Weighted clusters for the spin-1/2 ring-exchange model on the stacked square-octagon lattice, J = (1, 1, 1), K = 0.05

Spins 1/2 sit on the infinite stacked square-octagon lattice (identical layers directly above each other). Its 3D cell has four sites (A1 to A4), and A4(0,−1,0) is A4 shifted by (0,−1,0) cells. Each cell's ten bonds form three symmetry classes:
class 1, J₁ = 1: A1–A2, A1–A3, A2–A4, A3–A4 (in a layer, making squares)
class 2, J₂ = 1: A1–A4(0,−1,0), A2–A3(1,0,0) (in a layer, making dimers)
class 3, J₃ = 1: A1–A1(0,0,1), A2–A2(0,0,1), A3–A3(0,0,1), A4–A4(0,0,1) (between layers, making chains)
H = Σ J Sᵢ·Sⱼ + K Σ R counts each bond once, with K = 0.05 and ħ = 1. Each cell has a term R on the rings A1–A1(0,0,1)–A2(0,0,1)–A2, A1–A1(0,0,1)–A3(0,0,1)–A3, A2–A2(0,0,1)–A4(0,0,1)–A4 and A3–A3(0,0,1)–A4(0,0,1)–A4. It is the cyclic permutation of the four spins plus its inverse. Bound the ground-state energy per site, e.

Bounds are rounded outwards (lower ones down, upper ones up). Unless stated otherwise, gaps and percentages come from the printed numbers.

Let c₁, c₂, c₃ be the means of ⟨S·S⟩ over each class and r that of ⟨R⟩ over the rings. Then e = c₁ + 0.5 c₂ + c₃ + 0.05 r. One bond has S·S = −3/4, 1/4 at total spin 0, 1, with levels −0.75, 0.25. R lies between −2 and 2. Term by term, e ≥ −(5/2) × 0.75 − 0.1 = −1.9750.

Any state bounds e from above. These repeat a unit along the given cell vectors, perhaps with commuting or disjoint gates on top, so that interval arithmetic can evaluate them on the infinite lattice.
optimized unit | repeated by | e ≤
eight unentangled spins | (1,0,1) (0,1,1) (0,0,2) | −0.625 + 10⁻⁶
one 16-site cluster | (1,0,1) (1,0,−3) (0,1,1) | −0.7280
one 16-site cluster joined by four 4-site gates | (1,0,1) (1,0,−3) (0,1,1) | −0.7642

For Anderson's cluster bound, spread one cell's total couplings, 4 for c₁, 2 for c₂, 4 for c₃ and 0.2 for r, over the matching terms in a cluster, to make an operator W. Averaged over its symmetry copies, ⟨W⟩ = 4e in the ground state, so e ≥ λ/4 for its lowest eigenvalue λ. The weights can be tuned, and other terms added with weights that cancel over equivalent places, since neither changes that average. These are five of 38 clusters tried with tuned weights, each the best trade-off of bound and simplicity in its size range, except III, picked as a weaker contrast:
I, A1 with its five neighbours and two further sites: A1, A4(0,−1,0), A2, A3, A1(0,0,1), A1(0,0,−1), A2(0,0,1), A2(0,0,−1)
II, A1 with its five neighbours and four further sites: A1, A4(0,−1,0), A2, A3, A1(0,0,1), A1(0,0,−1), A2(0,0,1), A2(0,0,−1), A3(0,0,1), A3(0,0,−1)
III, a square with eight of its twelve neighbours: A1, A1(0,0,1), A4(0,−1,1), A4(0,−1,0), A2, A3, A2(0,−1,0), A2(0,0,1), A3(0,−1,0), A3(0,0,1), A2(0,−1,1), A3(0,−1,1)
IV, A1 with its five neighbours and seven further sites: A1, A4(0,−1,0), A2, A3, A4, A1(0,0,1), A1(0,0,−1), A2(−1,0,0), A3(1,0,0), A2(0,0,1), A2(0,0,−1), A3(0,0,1), A3(0,0,−1)
V, A1 with its five neighbours and ten further sites: A1, A4(0,−1,0), A2, A3, A4, A1(0,1,0), A1(0,0,1), A1(0,0,−1), A4(0,−1,1), A4(0,−1,−1), A2(0,0,1), A2(0,0,−1), A3(0,0,1), A3(0,0,−1), A2(−1,0,0), A3(1,0,0)

The table has certified lower bounds on e, with the number of free weights in brackets. The gap is from a row's best bound to the best trial state's energy, relative to 0.7767, that state's depth below the infinite-temperature energy 0.0125.
cluster | sites | bonds by class | equal weights | tuned weights | added pair terms | added four-site terms | gap | seconds
I | 8 | 4+1+4 | −0.9860 | −0.8703 (3) | −0.8695 (7) | −0.8685 (25) | 13% | 0.3
II | 10 | 6+1+6 | −1.0485 | −0.8680 (2) | −0.8675 (5) | −0.8672 (21) | 13% | 0.9
III | 12 | 8+2+6 | −1.0123 | −0.9127 (1) | none free | none free | 19% | 0.6
IV | 13 | 8+3+6 | −0.8928 | −0.8466 (4) | −0.8355 (15) | not run | 9.2% | 1
V | 16 | 8+6+8 | −0.8792 | −0.8344 (7) | −0.8177 (29) | not run | 6.9% | 28
On V, tuned weights close 39% of the gap from −0.8792 and added pair terms 15%. The 10 sites of II beat the 12 of III by 0.0455.

Number the sites of V from 1 to 16. Each row's terms share its weight evenly.
for | terms | equal weight | mean in a ground state of that W | tuned weight
c₁ | 1–3, 1–4 | 1 | −0.287 | 2.45
c₁ | 3–5, 4–5 | 1 | −0.306 | 0.75
c₁ | 7–11, 7–13, 8–12, 8–14 | 2 | −0.397 | 0.8
c₂ | 1–2 | 1/3 | −0.258 | 0.82
c₂ | 3–16, 4–15 | 2/3 | −0.332 | 0.8
c₂ | 5–6 | 1/3 | −0.523 | 0.04
c₂ | 7–9, 8–10 | 2/3 | −0.297 | 0.34
c₃ | 1–7, 1–8 | 1 | −0.307 | 1.99
c₃ | 2–9, 2–10 | 1 | −0.461 | 0.22
c₃ | 3–11, 3–12, 4–13, 4–14 | 2 | −0.355 | 1.79
r | 1–7–11–3, 1–7–13–4, 8–1–3–12, 8–1–4–14 | 0.2 | 0.145 | 0.2
Equal weights let c₃ be −0.461 on 2–9 but −0.307 on the equivalent 1–7. Tuning gives these two terms the weights 0.11 and 1.0, and both means become −0.343 in a mixture of the tuned W's lowest states. For total Sᶻ = 0, 1, 2, 3, 4, W's lowest levels are −3.3375, −3.3375, −3.3375, −3.3167, −3.0076, and no other sector goes below the least of them. With these rounded weights, interval Cholesky factorization proves W ≥ −3.3376, so e ≥ −0.8344.

That optimum still tells apart operators that the lattice makes equivalent. Added terms equalize the sets (a), (b) and (c) in turn, each the best of up to four tried, using nine of the 22 further free weights.
set | added terms | mean just before its turn | weight
(a) | S·S on 1–15, 1–16 | 0.201 | −0.75
(a) | S·S on 2–3, 2–4 | 0.219 | −0.2
(a) | S·S on 3–6, 4–6 | 0.225 | −0.06
(a) | S·S on 5–15, 5–16 | 0.240 | 0.38
(a) | S·S on 9–11, 9–13, 10–12, 10–14 | 0.238 | 0.63
(b) | S·S on 1–9, 1–10 | 0.206 | −1.31
(b) | S·S on 2–7, 2–8 | 0.238 | 0.97
(b) | S·S on 11–16, 12–16, 13–15, 14–15 | 0.241 | 0.34
(c) | S·S on 2–11, 2–12, 2–13, 2–14 | −0.210 | 0.15
(c) | S·S on 3–9, 3–10, 4–9, 4–10 | −0.227 | −0.01
(c) | S·S on 6–11, 6–12, 6–13, 6–14 | −0.331 | −0.06
(c) | S·S on 7–15, 7–16, 8–15, 8–16 | −0.235 | −0.08
The eleven earlier weights are now 2.63, 0.75, 0.62, 0.94, 0.8, 0.03, 0.23, 2.14, 0.1, 1.76, 0.2. With this rounding, W ≥ −3.2856, so e ≥ −0.8214, a gain of 0.013. With unrounded weights, the three steps bring 46.3%, 45.3% and 8.4% of the gain. The table's −0.8177 comes from a separate certificate, with all 29 free weights tuned to seven decimals.

The best lower bound is the table's entry for V with added pair terms, whose certificate isn't printed. So −0.8177 ≤ e ≤ −0.7642, which is 0.1392 to 0.1927 below the unentangled state's −0.625. Diagonalizing 16 sites with periods (1,0,1) (1,0,−3) (0,1,1) gives an uncertified −0.8287, which the lower bound rules out for the infinite lattice.
uncertified mean | optimum of cluster V | best trial state | difference × coefficient in e
c₁ | −0.3187 | −0.3137 | 0.0050
c₂ | −0.3460 | −0.3170 | 0.0145
c₃ | −0.3311 | −0.2970 | 0.0341
r | 0.1037 | 0.0985 | −0.0003
The last column adds up to 0.0533, which differs from cluster V's gap of 0.0535 owing to rounding.

Retuning cluster IV, without added terms, at other values of K gives these bounds, beside its uncertified means:
K | e ≥ | c₁ | c₂ | c₃ | r
−0.55 | −1.2090 | −0.31 | −0.17 | −0.33 | 0.87
−0.35 | −1.0469 | −0.33 | −0.23 | −0.35 | 0.74
−0.15 | −0.9162 | −0.33 | −0.29 | −0.36 | 0.55
0.25 | −0.8917 | −0.27 | −0.38 | −0.30 | −0.51
0.45 | −1.0408 | −0.22 | −0.28 | −0.24 | −0.97
0.85 | −1.5393 | −0.13 | −0.13 | −0.17 | −1.38
Used as a trial state at another K, the original ground state has energy e + (r)(K − 0.05), which can't be below that row's bound. Since e ≤ −0.7642, K = 0.25 gives r ≥ (−0.8917 + 0.7642)/0.2 ≥ −0.638 and K = −0.35 gives r ≤ (−1.0469 + 0.7642)/(−0.4) ≤ 0.707.